Anticommuting sets for a cluster–Ising model on a graph of six sites and nine bonds

Each site has a spin ½ with Pauli matrices X, Y, Z, and a string is a product of these. Enclose the lowest eigenvalue E₀ of
  (a) H = −2X₁Z₂Z₃ − Z₁X₂Z₄Z₅ − Z₁X₃Z₄Z₅ − 4Z₂Z₃X₄Z₅Z₆ − 4Z₂Z₃Z₄X₅Z₆ − 4Z₄Z₅X₆ + 3Y₁Y₂ + 3Y₁Y₃ + 3Y₂Y₄ + 3Y₂Y₅ + 3Y₃Y₄ + 3Y₃Y₅ + Y₄Y₅ + 3Y₄Y₆ + 3Y₅Y₆
  (b) H = −2X₁Z₂Z₃ − 4Z₁X₂Z₄Z₅ − 4Z₁X₃Z₄Z₅ − 4Z₂Z₃X₄Z₅Z₆ − 4Z₂Z₃Z₄X₅Z₆ − 4Z₄Z₅X₆ + 2X₁X₂ + 2X₁X₃ + X₂X₄ + X₂X₅ + X₃X₄ + X₃X₅ + X₄X₅ + 2X₄X₆ + 2X₅X₆

Bounds are rounded outwards (lower ones down, upper ones up). Percentages come from the rounded numbers as printed.

(a) Giving each term its own lowest eigenvalue, E₀ ≥ −41. These terms anticommute:
  X₁Z₂Z₃ with Y₂Y₄, Y₂Y₅, Y₃Y₄, Y₃Y₅
  Z₁X₂Z₄Z₅ with Y₁Y₃, Y₃Y₄, Y₃Y₅, Y₄Y₆, Y₅Y₆
  Z₁X₃Z₄Z₅ with Y₁Y₂, Y₂Y₄, Y₂Y₅, Y₄Y₆, Y₅Y₆
  Z₂Z₃X₄Z₅Z₆ with Y₁Y₂, Y₁Y₃
  Z₂Z₃Z₄X₅Z₆ with Y₁Y₂, Y₁Y₃
  Z₄Z₅X₆ with Y₂Y₄, Y₂Y₅, Y₃Y₄, Y₃Y₅
A sum Σ aP of mutually anticommuting strings squares to Σ a², so it is at least −√(Σ a²). Splitting the terms into such groups,
  3Y₁Y₂ − 4Z₂Z₃Z₄X₅Z₆ ≥ −√(9 + 16) = −5
  −2X₁Z₂Z₃ + 3Y₂Y₄ ≥ −√(4 + 9) = −√13
  3Y₁Y₃ − 4Z₂Z₃X₄Z₅Z₆ ≥ −√(9 + 16) = −5
  −Z₁X₂Z₄Z₅ + 3Y₃Y₅ ≥ −√(1 + 9) = −√10
  −Z₁X₃Z₄Z₅ + 3Y₅Y₆ ≥ −√(1 + 9) = −√10
  3Y₂Y₅ − 4Z₄Z₅X₆ ≥ −√(9 + 16) = −5
  3Y₃Y₄ + Y₄Y₅ + 3Y₄Y₆ ≥ −7 (term by term)
and E₀ ≥ −22 − 2√10 − √13 ≥ −31.9302.

Putting a = ⟨P⟩ gives Σ⟨P⟩² ≤ 1 on any such set. These inequalities can be added with weights, even where the sets overlap. The weighted sets
  3 × {X₁Z₂Z₃, Y₂Y₄}
  1 × {X₁Z₂Z₃, Y₃Y₄}
  1 × {Y₄Y₅}
  2 × {Z₄Z₅X₆, Y₃Y₄}
  3 × {Z₄Z₅X₆, Y₂Y₅}
  3 × {Z₄Z₅X₆, Y₃Y₅}
  5 × {Z₂Z₃Z₄X₅Z₆, Y₁Y₃}
  5 × {Z₂Z₃X₄Z₅Z₆, Y₁Y₂}
  3 × {Z₁X₃Z₄Z₅, Y₄Y₆}
  3 × {Z₁X₂Z₄Z₅, Y₅Y₆}
add up to 4⟨X₁Z₂Z₃⟩² + 3⟨Z₁X₂Z₄Z₅⟩² + 3⟨Z₁X₃Z₄Z₅⟩² + 5⟨Z₂Z₃X₄Z₅Z₆⟩² + 5⟨Z₂Z₃Z₄X₅Z₆⟩² + 8⟨Z₄Z₅X₆⟩² + 5⟨Y₁Y₂⟩² + 5⟨Y₁Y₃⟩² + 3⟨Y₂Y₄⟩² + 3⟨Y₂Y₅⟩² + 3⟨Y₃Y₄⟩² + 3⟨Y₃Y₅⟩² + ⟨Y₄Y₅⟩² + 3⟨Y₄Y₆⟩² + 3⟨Y₅Y₆⟩² ≤ 29. By Cauchy–Schwarz, with each squared coupling divided by its coefficient in that sum,
  ⟨H⟩² ≤ 29·(4/4 + 1/3 + 1/3 + 16/5 + 16/5 + 16/8 + 9/5 + 9/5 + 9/3 + 9/3 + 9/3 + 9/3 + 1 + 9/3 + 9/3) = 2842/3,
so E₀ ≥ −30.7788.

For an upper bound, start from the state with X₁Z₂Z₃ = Z₁X₂Z₄Z₅ = Z₁X₃Z₄Z₅ = Z₄Z₅X₆ = Z₂Z₃Z₄X₅Z₆ = Z₂Z₃X₄Z₅Z₆ = 1. With c = cos θ and s = sin θ, U = exp(iθG/2) has U†PU = cP + i·sPG if P anticommutes with G. Apply U in turn for
  G = Z₁X₃Z₄X₅Y₆, c₁ = 3/5, s₁ = −4/5
  G = Y₂X₄Z₅X₆, c₂ = 3/5, s₂ = −4/5
  G = Y₁X₂Z₃X₄Z₅Z₆, c₃ = 4/5, s₃ = −3/5
  G = Z₁X₂Z₄X₅Y₆, c₄ = 15/17, s₄ = −8/17
Only products of the fixed strings have nonzero means in the starting state, so ⟨X₁Z₂Z₃⟩ = ⟨Z₄Z₅X₆⟩ = c₂ = 3/5, ⟨Z₁X₂Z₄Z₅⟩ = c₁c₄ − s₁s₄ = 13/85, ⟨Z₁X₃Z₄Z₅⟩ = c₁c₂c₃c₄ − s₁c₂c₃s₄ = 156/2125, ⟨Z₂Z₃X₄Z₅Z₆⟩ = ⟨Z₂Z₃Z₄X₅Z₆⟩ = c₃ = 4/5, ⟨Y₁Y₂⟩ = s₃ = −3/5, ⟨Y₁Y₃⟩ = −s₁s₃c₄ − c₁s₃s₄ = −252/425, ⟨Y₂Y₄⟩ = ⟨Y₂Y₅⟩ = s₂ = −4/5, ⟨Y₃Y₄⟩ = ⟨Y₃Y₅⟩ = −s₁s₂c₄ − c₁s₂s₄ = −336/425, ⟨Y₄Y₅⟩ = 1, ⟨Y₄Y₆⟩ = ⟨Y₅Y₆⟩ = s₁c₄ + c₁s₄ = −84/85. This gives ⟨H⟩ = −2·(3/5) − 13/85 − 156/2125 − 4·(4/5) − 4·(4/5) − 4·(3/5) + 3·(−3/5) + 3·(−252/425) + 3·(−4/5) + 3·(−4/5) + 3·(−336/425) + 3·(−336/425) + 1 + 3·(−84/85) + 3·(−84/85) ≤ −28.2781.

Hence −30.7788 ≤ E₀ ≤ −28.2781, a gap of 8.8% of the trial energy's depth below the spectrum's mean (at 0). Numerically (uncertified) E₀ ≈ −28.5398, so the lower bound has 90% of the slack. In the numerical ground state the sets have Σ⟨P⟩² ≈ 0.99, 0.99, 1.00, 0.99, 0.99, 0.99, 1.00, 1.00, 0.99, 0.99. Equality in the bound would need, among other things, ⟨Y₄Y₅⟩ ≈ −0.94, ⟨Z₁X₂Z₄Z₅⟩ ≈ 0.31 and ⟨Z₁X₃Z₄Z₅⟩ ≈ 0.31, where that state has 1.00, 0.12 and 0.12.

(b) Term by term, E₀ ≥ −35. These terms anticommute:
  X₁Z₂Z₃ with X₁X₂, X₁X₃, X₂X₄, X₂X₅, X₃X₄, X₃X₅
  Z₁X₂Z₄Z₅ with X₁X₂, X₁X₃, X₂X₄, X₂X₅, X₃X₄, X₃X₅, X₄X₆, X₅X₆
  Z₁X₃Z₄Z₅ with X₁X₂, X₁X₃, X₂X₄, X₂X₅, X₃X₄, X₃X₅, X₄X₆, X₅X₆
  Z₂Z₃X₄Z₅Z₆ with X₁X₂, X₁X₃, X₂X₄, X₃X₄, X₄X₅, X₄X₆
  Z₂Z₃Z₄X₅Z₆ with X₁X₂, X₁X₃, X₂X₅, X₃X₅, X₄X₅, X₅X₆
  Z₄Z₅X₆ with X₂X₄, X₂X₅, X₃X₄, X₃X₅, X₄X₆, X₅X₆
Grouping the terms,
  2X₁X₂ − 4Z₁X₂Z₄Z₅ ≥ −√(4 + 16) = −2√5
  2X₁X₃ − 4Z₁X₃Z₄Z₅ ≥ −√(4 + 16) = −2√5
  −2X₁Z₂Z₃ + X₂X₄ ≥ −√(4 + 1) = −√5
  X₂X₅ − 4Z₄Z₅X₆ ≥ −√(1 + 16) = −√17
  2X₄X₆ − 4Z₂Z₃X₄Z₅Z₆ ≥ −√(4 + 16) = −2√5
  2X₅X₆ − 4Z₂Z₃Z₄X₅Z₆ ≥ −√(4 + 16) = −2√5
  X₃X₄ + X₃X₅ + X₄X₅ ≥ −3 (term by term)
and E₀ ≥ −3 − 9√5 − √17 ≥ −27.2478.

The weighted sets
  3 × {X₁Z₂Z₃, X₂X₄}
  1 × {X₁Z₂Z₃, X₃X₅}
  6 × {Z₁X₂Z₄Z₅, X₁X₃}
  1 × {Z₁X₂Z₄Z₅, X₃X₄}
  6 × {Z₁X₃Z₄Z₅, X₁X₂}
  1 × {Z₁X₃Z₄Z₅, X₃X₅}
  2 × {Z₄Z₅X₆, X₃X₄}
  3 × {Z₄Z₅X₆, X₂X₅}
  2 × {Z₄Z₅X₆, X₄X₆}
  1 × {Z₂Z₃Z₄X₅Z₆, X₃X₅}
  6 × {Z₂Z₃Z₄X₅Z₆, X₅X₆}
  3 × {Z₂Z₃X₄Z₅Z₆, X₄X₅}
  4 × {Z₂Z₃X₄Z₅Z₆, X₄X₆}
add up to 4⟨X₁Z₂Z₃⟩² + 7⟨Z₁X₂Z₄Z₅⟩² + 7⟨Z₁X₃Z₄Z₅⟩² + 7⟨Z₂Z₃X₄Z₅Z₆⟩² + 7⟨Z₂Z₃Z₄X₅Z₆⟩² + 7⟨Z₄Z₅X₆⟩² + 6⟨X₁X₂⟩² + 6⟨X₁X₃⟩² + 3⟨X₂X₄⟩² + 3⟨X₂X₅⟩² + 3⟨X₃X₄⟩² + 3⟨X₃X₅⟩² + 3⟨X₄X₅⟩² + 6⟨X₄X₆⟩² + 6⟨X₅X₆⟩² ≤ 39. By Cauchy–Schwarz,
  ⟨H⟩² ≤ 39·(4/4 + 16/7 + 16/7 + 16/7 + 16/7 + 16/7 + 4/6 + 4/6 + 1/3 + 1/3 + 1/3 + 1/3 + 1/3 + 4/6 + 4/6) = 4576/7,
so E₀ ≥ −25.5679.

For an upper bound, start from the state with X₁Z₂Z₃ = Z₁X₂Z₄Z₅ = Z₁X₃Z₄Z₅ = Z₄Z₅X₆ = Z₂Z₃Z₄X₅Z₆ = Z₂Z₃X₄Z₅Z₆ = 1. Apply U for
  G = Z₂Y₃, c₁ = 40/41, s₁ = 9/41
Then ⟨X₁Z₂Z₃⟩ = ⟨Z₁X₂Z₄Z₅⟩ = ⟨Z₁X₃Z₄Z₅⟩ = ⟨Z₂Z₃X₄Z₅Z₆⟩ = ⟨Z₂Z₃Z₄X₅Z₆⟩ = c₁ = 40/41, ⟨Z₄Z₅X₆⟩ = 1, ⟨X₁X₂⟩ = ⟨X₁X₃⟩ = −s₁ = −9/41, ⟨X₂X₄⟩ = ⟨X₂X₅⟩ = ⟨X₃X₄⟩ = ⟨X₃X₅⟩ = ⟨X₄X₅⟩ = ⟨X₄X₆⟩ = ⟨X₅X₆⟩ = 0. This gives ⟨H⟩ = −2·(40/41) − 4·(40/41) − 4·(40/41) − 4·(40/41) − 4·(40/41) − 4 + 2·(−9/41) + 2·(−9/41) = −920/41 ≤ −22.4390.

Hence −25.5679 ≤ E₀ ≤ −22.4390, a gap of 14% of the trial energy's depth below the spectrum's mean (at 0). Numerically E₀ ≈ −23.0052, so the lower bound has 82% of the slack. In the ground state the sets have Σ⟨P⟩² ≈ 0.89, 0.89, 0.94, 0.91, 0.94, 0.91, 0.94, 0.94, 0.95, 0.93, 0.93, 0.91, 0.93. Equality in the bound would need, among other things, ⟨X₄X₆⟩ ≈ −0.51, ⟨X₅X₆⟩ ≈ −0.51 and ⟨X₁X₂⟩ ≈ −0.51, where that state has −0.15, −0.15 and −0.24.